The transverse-field Ising model on a 9-site fragment of the face-centred cubic lattice, at Γ = 1

With Pauli matrices on 9 sites, H = C − Γ Σ Xᵢ and C = Σ J ZᵢZⱼ over 18 bonds:
J = 1 on 1–2, 1–3, 1–4, 2–4, 2–6, 2–8, 3–4, 3–7, 3–8, 4–8, 5–6, 5–7, 5–9, 6–8, 6–9, 7–8, 7–9, 8–9
Bound the lowest energy E₀.

Bounds are rounded outwards (lower ones down, upper ones up), and the values g(b) are rounded down before they are summed. Errors come from the printed bounds.

C is least, −8, in 8 configurations, such as {1,4,6,7} down, which frustrates 1–4, 2–8, 3–8, 5–9, 8–9. So −8 − 9×1 = −17 ≤ E₀ ≤ −9, the energy with every X = 1. Give each site half of its bonds' energy, of size at most ½Σ|J|. Xᵢ anticommutes with that, so E₀ ≥ −2×√(1² + 1.5²) − 6×√(1² + 2²) − √(1² + 3²) ≥ −20.185. That ignores frustration. Sharing out only 0.25C, and bounding the rest by C's minimum, E₀ ≥ −0.75×8 − 2×√(1² + 0.375²) − 6×√(1² + 0.5²) − √(1² + 0.75²) ≥ −16.095.

No off-diagonal element is positive, so E₀ ≥ min Hψ/ψ over configurations, for any ψ > 0 (Barta). Take ψ = r^(C/2) with r = 0.737. If flipping site i raises C by 2bᵢ, then Hψ/ψ = Σ g(bᵢ) with g(b) = −b/2 − 0.737ᵇ, which is at least −3.161 at b = 6, −2.296 at 4, −1.901 at 3, −1.544 at 2, −1.237 at 1, −1 at 0, −0.857 at −1, −0.842 at −2, −0.999 at −3, −1.39 at −4, −3.241 at −6. The worst configuration at each value of C:
C | configurations | down spins of the worst | Hψ/ψ
−8 | 8 | {1,4,6,7} | 2g(4) + 3g(2) + 2g(1) + 2g(0) ≥ −13.698
−6 | 40 | {4,6,7} | 3g(4) + g(1) + 4g(0) + g(−1) ≥ −12.982
−4 | 84 | {2,3,5} | 2g(4) + g(3) + g(1) + 3g(0) + 2g(−2) ≥ −12.414
−2 | 96 | {2,3,8} | 4g(2) + g(1) + 2g(0) + g(−2) + g(−3) ≥ −11.254
0 | 96 | {1,8} | g(6) + g(3) + 3g(0) + 3g(−2) + g(−3) ≥ −11.587
2 | 90 | {2,3} | 2g(4) + g(1) + g(0) + 3g(−2) + g(−3) + g(−4) ≥ −11.744
4 | 40 | {2,5} | g(4) + g(3) + g(0) + g(−1) + 3g(−2) + 2g(−4) ≥ −11.36
6 | 16 | {1,5} | 2g(3) + 6g(−2) + g(−6) ≥ −12.095
8 | 24 | {1,4} | g(2) + g(1) + 2g(0) + g(−3) + 4g(−4) ≥ −11.34
10 | 12 | {2} | g(4) + g(−1) + 2g(−2) + g(−3) + 4g(−4) ≥ −11.396
12 | 4 | {1} | g(3) + 3g(−2) + g(−3) + 3g(−4) + g(−6) ≥ −12.837
18 | 2 | {} | 2g(−3) + 6g(−4) + g(−6) ≥ −13.579
So Barta's bound is E₀ ≥ −13.698.

The eigenvector certifies −12.03132 ≤ E₀ ≤ −12.03131. It has mean X ≈ 0.73, and weight ≈ 0.34 on the 8 minima of C. Optimized Barta and Rayleigh bounds, with sizes counted after symmetry, and errors from that upper end relative to the 3.03131 that it gains below −9:
  log ψ ∝ C (1 parameter): −13.688 (55%) and −11.811 (7.3%)
  a weight per bond (6 parameters): −13.071 (34%) and −11.866 (5.5%)
  + ZᵢZⱼ at distance 2 (12 parameters): −12.303 (9.0%) and −12.015 (0.54%)
  + all ZᵢZⱼ (14 parameters): −12.271 (7.9%) and −12.020 (0.37%)
  + any function of each bᵢ (23 parameters): −12.133 (3.4%) and −12.0270 (0.14%)
Minimizing ⟨H⟩ subject only to ⟨O†O⟩ ≥ 0 needs no enumeration. It gives −12.641 (20%; 46 moments) with O spanned by 1 and single Paulis, −12.622 (19%; 107 moments) with bond ZZ too and −12.062 (1.0%; 698 moments, 1 s) with all bond strings.

The two simple lower bounds at other fields, each retuned, with wC shared out among the sites and the rest bounded by C's minimum:
Γ | w | anticommutation ≥ | r | Barta ≥ | E₀ ≤
0.25 | 0.05 | −10.03 | 0.56 | −9.07 | −8.54
3 | 0.7 | −32.29 | 0.87 | −29.47 | −28.22
10 | 1 | −91.86 | 0.9537 | −90.91 | −90.41